Building a superpotential for the Haken exciton potential in two dimensions, one function at a time

In the continuum in two dimensions, H = −½∇² + V(r) in atomic units, with V(r) = −(1 + 2(e^(−2r) + e^(−4r)))/r. Bound the lowest level E with m = 0 and with |m| = 2 by factorizing H. Errors are relative to the binding energy.

Bounds are rounded outwards (lower ones down, upper ones up). Errors come from the printed numbers, unless stated otherwise; those marked "under" are worst cases, rounded up.

For m = 0 and any φ(r), let A = d/dr − 1/(2r) + φ. On reduced radial functions H = ½A†A + L, where L = V + ½(φ′ + φ/r − φ²), so E ≥ inf L (Barta), as A†A ≥ 0. If the solution of Au = 0 has a finite norm and energy, it gives the upper bound ⟨L⟩. Maximizing inf L is a convex problem. Of 27 candidate terms, each step adds the one that does best and can be rounded and proved in interval arithmetic, with near ties going to the shorter formula. A few of the others, picked by rank, are compared with it, using unrounded and uncertified optima. The tables give each step's bounds, L at a few radii, and the time to round and prove the lower bound. Errors are measured from the middle of the node count's interval.

1. Alone, 1/(0.5 + r) leaves an error of 21%. Using e^(−2r) instead would make it 1.1 times as large, and using a constant instead would make it 1.2 times as large. With φ = 5.5/(0.5 + r), L = −1/r + 2.75/(r(0.5 + r)) − 17.875/(0.5 + r)² − 2e^(−2r)/r − 2e^(−4r)/r ≥ −48.1, tightest at r ≈ 0.048. Here u = √r (0.5 + r)^(−11/2).
2. Adding a constant removes 98% of the error. That gain would be 99.9% as large with r e^(−2r), 94% with e^(−5r) and under 1% with 1/√r. With φ = 0.57/(0.5 + r) + 8.89, L = 3.445/r − 39.51605 + 0.285/(r(0.5 + r)) − 5.0673/(0.5 + r) − 0.44745/(0.5 + r)² − 2e^(−2r)/r − 2e^(−4r)/r ≥ −39.89, tightest at r ≈ 0.049. Here u = √r (0.5 + r)^(−0.57) exp(−8.89r).
3. Adding e^(−5r) removes 97% of the error. That gain would be 99% as large with r e^(−5r), 88% with r e^(−25r²) and under 1% with 1/√r. With φ = 0.9/(0.5 + r) + 8.57 − 0.3689e^(−5r), L = 3.285/r − 36.72245 + 0.45/(r(0.5 + r)) − 7.713/(0.5 + r) − 0.855/(0.5 + r)² − 2e^(−2r)/r − 2e^(−4r)/r − 0.18445e^(−5r)/r + 4.083723e^(−5r) + 0.33201e^(−5r)/(0.5 + r) − 0.068043605e^(−10r) ≥ −39.7179, tightest at r ≈ 0.028 and 0.16.
4. Adding 1/(0.2 + r) removes 85% of the error. That gain would be 94% as large with e^(−20r). With φ = 0.78/(0.5 + r) + 8.7227 − 0.2026e^(−5r) − 0.01602/(0.2 + r), φ′ = −3.12/(1 + 2r)² + 1.013e^(−5r) + 0.4005/(1 + 5r)² and L ≥ −39.71265, tightest at r ≈ 0.049 and 0.19.

A validated node count gives −39.7117149 < E < −39.7117147.
step | lower | error | upper | error | L(0.005) | L(0.035) | L(0.085) | L(0.17) | L(0.4) | time
1 | −48.1 | 21% | −38.75 | 2.4% | 30.9 | −47.1 | −45.3 | −35.9 | −20.2 | 10 ms
2 | −39.89 | 0.45% | −39.711632 | 0.00021% | −37.53 | −39.86 | −39.82 | −39.64 | −39.55 | 30 ms
3 | −39.7179 | 0.016% | −39.7117102 | 0.000012% | −39.6497 | −39.7173 | −39.7140 | −39.7176 | −39.603 | 60 ms
4 | −39.71265 | 0.0024% | −39.71171454 | under 1×10⁻⁶% | −39.70818 | −39.71240 | −39.71217 | −39.71250 | −39.6882 | 0.1 s

Refitting without one term multiplies the final unrounded error by 890 (1/(0.5 + r)), 320 (a constant), 23 (e^(−5r)) and 6.7 (1/(0.2 + r)). At step 3 the dual optimum (uncertified), the lowest-energy distribution that these terms can't rule out, puts probabilities 0.4458 and 0.5542 at r ≈ 0.02738 and 0.1625. Its ⟨r⟩ ≈ 0.102 and ⟨V⟩ ≈ −88.2 compare with the true 0.102 and −88.2.

For |m| = 2, L = V + ½(φ′ + 5φ/r − φ²).

1. Alone, 1/√r leaves an error of 22%. Using 1/(2 + r) instead would make it 2.1 times as large, and using 1/r instead would make it 2.5 times as large. With φ = 1/√r, L = 2.25/r^(3/2) − 1.5/r − 2e^(−2r)/r − 2e^(−4r)/r ≥ −0.0988, tightest at r ≈ 5.1. Here u = r^(5/2) exp(−2√r).
2. Adding 1/(2 + r) removes 94% of the error. That gain would be 91% as large with r e^(−0.0025r²). With φ = 2.83/√r − 5.967/(2 + r), L = 6.3675/r^(3/2) − 5.00445/r − 14.9175/(r(2 + r)) + 16.88661/(√r (2 + r)) − 14.8190445/(2 + r)² − 2e^(−2r)/r − 2e^(−4r)/r ≥ −0.0818, tightest at r ≈ 3.1 and 8.0. Here u = r^(5/2) (2 + r)^(5.967) exp(−5.66√r).
3. Adding a constant removes 56% of the error. That gain would be 68% as large with r e^(−0.01r²). With φ = 1.7/√r − 3.55/(2 + r) + 0.1556, L = 3.825/r^(3/2) − 2.056/r − 0.26452/√r − 0.01210568 − 8.875/(r(2 + r)) + 6.035/(√r (2 + r)) + 0.55238/(2 + r) − 4.52625/(2 + r)² − 2e^(−2r)/r − 2e^(−4r)/r ≥ −0.08121, tightest at r ≈ 7.3.

A validated node count gives −0.0807552 < E < −0.0807551.
step | lower | error | upper | error | L(2) | L(4.3) | L(7) | L(10) | L(20) | time
1 | −0.0988 | 22% | −0.0744 | 7.9% | 0.0268 | −0.0966 | −0.0928 | −0.0788 | −0.0498 | 10 ms
2 | −0.0818 | 1.3% | −0.080660 | 0.12% | −0.0753 | −0.0812 | −0.0817 | −0.0813 | −0.0719 | 40 ms
3 | −0.08121 | 0.56% | −0.080736 | 0.024% | −0.08078 | −0.08094 | −0.08120 | −0.08072 | −0.07436 | 60 ms

At step 3 the dual optimum (uncertified), the lowest-energy distribution that these terms can't rule out, puts probabilities 0.006, 0.096 and 0.898 at r ≈ 1.22, 2.56 and 7.44. Its ⟨r⟩ ≈ 6.93 and ⟨V⟩ ≈ −0.164 compare with the true 7.38 and −0.164.

These factorizations alone put the excitation energy between 39.6305 and 39.6320.